Consistent marginals for the spin-1 Heisenberg trimerized chain with biquadratic exchange

Each cell n ∈ ℤ has spins aₙ, bₙ and cₙ of length 1 (ħ = 1), and

H = Σₙ [aₙ·bₙ + bₙ·cₙ − cₙ·aₙ₊₁ + 2 [(aₙ·bₙ)² + (bₙ·cₙ)²] − 2 (cₙ·aₙ₊₁)²].

Bound the ground-state energy per cell, e, by requiring a cluster's density matrix to look translation invariant.

Gaps and percentages come from the printed, rounded numbers, unless stated otherwise.

On the consecutive sites a₁, b₁, c₁, a₂, b₂, c₂ (written a₁…c₂), sharing each term equally among its copies gives

K = (1/2) (a₁·b₁ + a₂·b₂ + b₁·c₁ + b₂·c₂) − c₁·a₂ + (a₁·b₁)² + (a₂·b₂)² + (b₁·c₁)² + (b₂·c₂)² − 2 (c₁·a₂)²,

whose translates add up to H. The lowest sectors of K begin at −2.678 for total spin 0 (15 multiplets), −2.572 for 1 (36) and −2.604 for 2 (40). So e ≥ −2.678 (bounds are verified and rounded outwards). Averaged over translations, the true state has the same reduced density matrix (marginal) on a₁b₁c₁ and a₂b₂c₂, and minimizing ⟨K⟩ under that condition raises the bound to −2.210. To see what matters, each row below requires one more operator to have the same mean on all its copies in the cluster. Each was picked for its gain and simplicity, from up to 13 tried at that step.

operator | copies' means in the previous optimal density matrix | e ≥ | part of the full gain so far | lost if only this row is dropped (from unrounded values)
aₙ·bₙ | −0.97, −0.19 | −2.349 | 70% | 22%
bₙ·cₙ | −0.33, −0.90 | −2.241 | 93% | 16%
(aₙ·bₙ)² | 1.006, 1.051 | −2.215 | 99% | 6%

The multipliers of these conditions add terms that cancel between translates. Rounded, they give the certificate

K′ = a₂·b₂ + 0.75 b₁·c₁ + 0.25 b₂·c₂ − c₁·a₂ + 2 (a₂·b₂)² + (b₁·c₁)² + (b₂·c₂)² − 2 (c₁·a₂)².

The cluster also holds a₁, which this operator leaves free but the sectors count. The lowest sectors of K′ begin at −2.216 for total spin 0, −2.216 for 1 and −2.216 for 2. So e ≥ −2.216. The last row's −2.215 uses the multipliers before rounding, and the full −2.210 uses all the conditions, in separate certificates.

Matrix-product states of bond dimension χ give e ≤ −1.304 (χ = 2), −1.899 (χ = 4), −1.973 (χ = 8), −1.997 (χ = 16) and −2.003 (χ = 32). The best product state found has 0.000, so the correlation energy is about 2.003. The table's three lower bounds impose no condition, equal means for the terms of H, and equal marginals. The gap from the third to −2.003 is given relative to the correlation energy.

best cluster tried of each length | states | no condition | terms of H | marginals | gap | time
b₁…b₂ | 81 | −2.364 | −2.364 | −2.364 | 18% | 0.03 s
c₁…a₃ | 243 | −2.210 | −2.210 | −2.210 | 10% | 0.06 s
a₁…c₂ | 729 | −2.678 | −2.211 | −2.210 | 10% | 0.3 s
b₁…b₃ | 2187 | −2.101 | −2.087 | −2.086 | 4.1% | 0.6 s
a₁…b₃ | 6561 | −2.220 | −2.084 | −2.070 | 3.3% | 7 s

Hence −2.070 ≤ e ≤ −2.003. The lower bound comes from the marginals on a₁…b₃, by a separate certificate that is not printed. On a₁…b₃, operators outside H close 17% of the gap left at −2.084.

uncertified mean | optimum on 6 spins | on 8 | trial state
aₙ·bₙ | −0.534 | −0.482 | −0.446
bₙ·cₙ | −0.534 | −0.492 | −0.446
cₙ·aₙ₊₁ | −1.363 | −1.346 | −1.370
(aₙ·bₙ)² | 1.022 | 1.029 | 1.034
(bₙ·cₙ)² | 1.022 | 1.028 | 1.034
(cₙ·aₙ₊₁)² | 3.296 | 3.278 | 3.309

The optimum has entropy under 0.01 bits on a₁…c₂ but 3.48 on a₁b₁c₁, a drop that no translation-invariant state can have. On a₁…b₃ the drop is 0.97 bits.

With coefficient g on O = (cₙ·aₙ₊₁)², equal marginals within a₁…b₃ and freshly optimized trial states with χ ≤ 16 give:

g | e ≥ | e ≤ | product state | gap | ⟨O⟩ at the optimum | in the trial state
−0.5 | 1.100 | 1.117 | 2.500 | 1.2% | 1.189 | 1.223
−1 | 0.4376 | 0.4419 | 2.0000 | 0.28% | 1.541 | 1.528
−2 | −2.070 | −1.997 | 0.000 | 3.7% | 3.278 | 3.311
−3 | −5.581 | −5.533 | −2.000 | 1.4% | 3.671 | 3.689
−4 | −9.337 | −9.302 | −4.000 | 0.66% | 3.819 | 3.829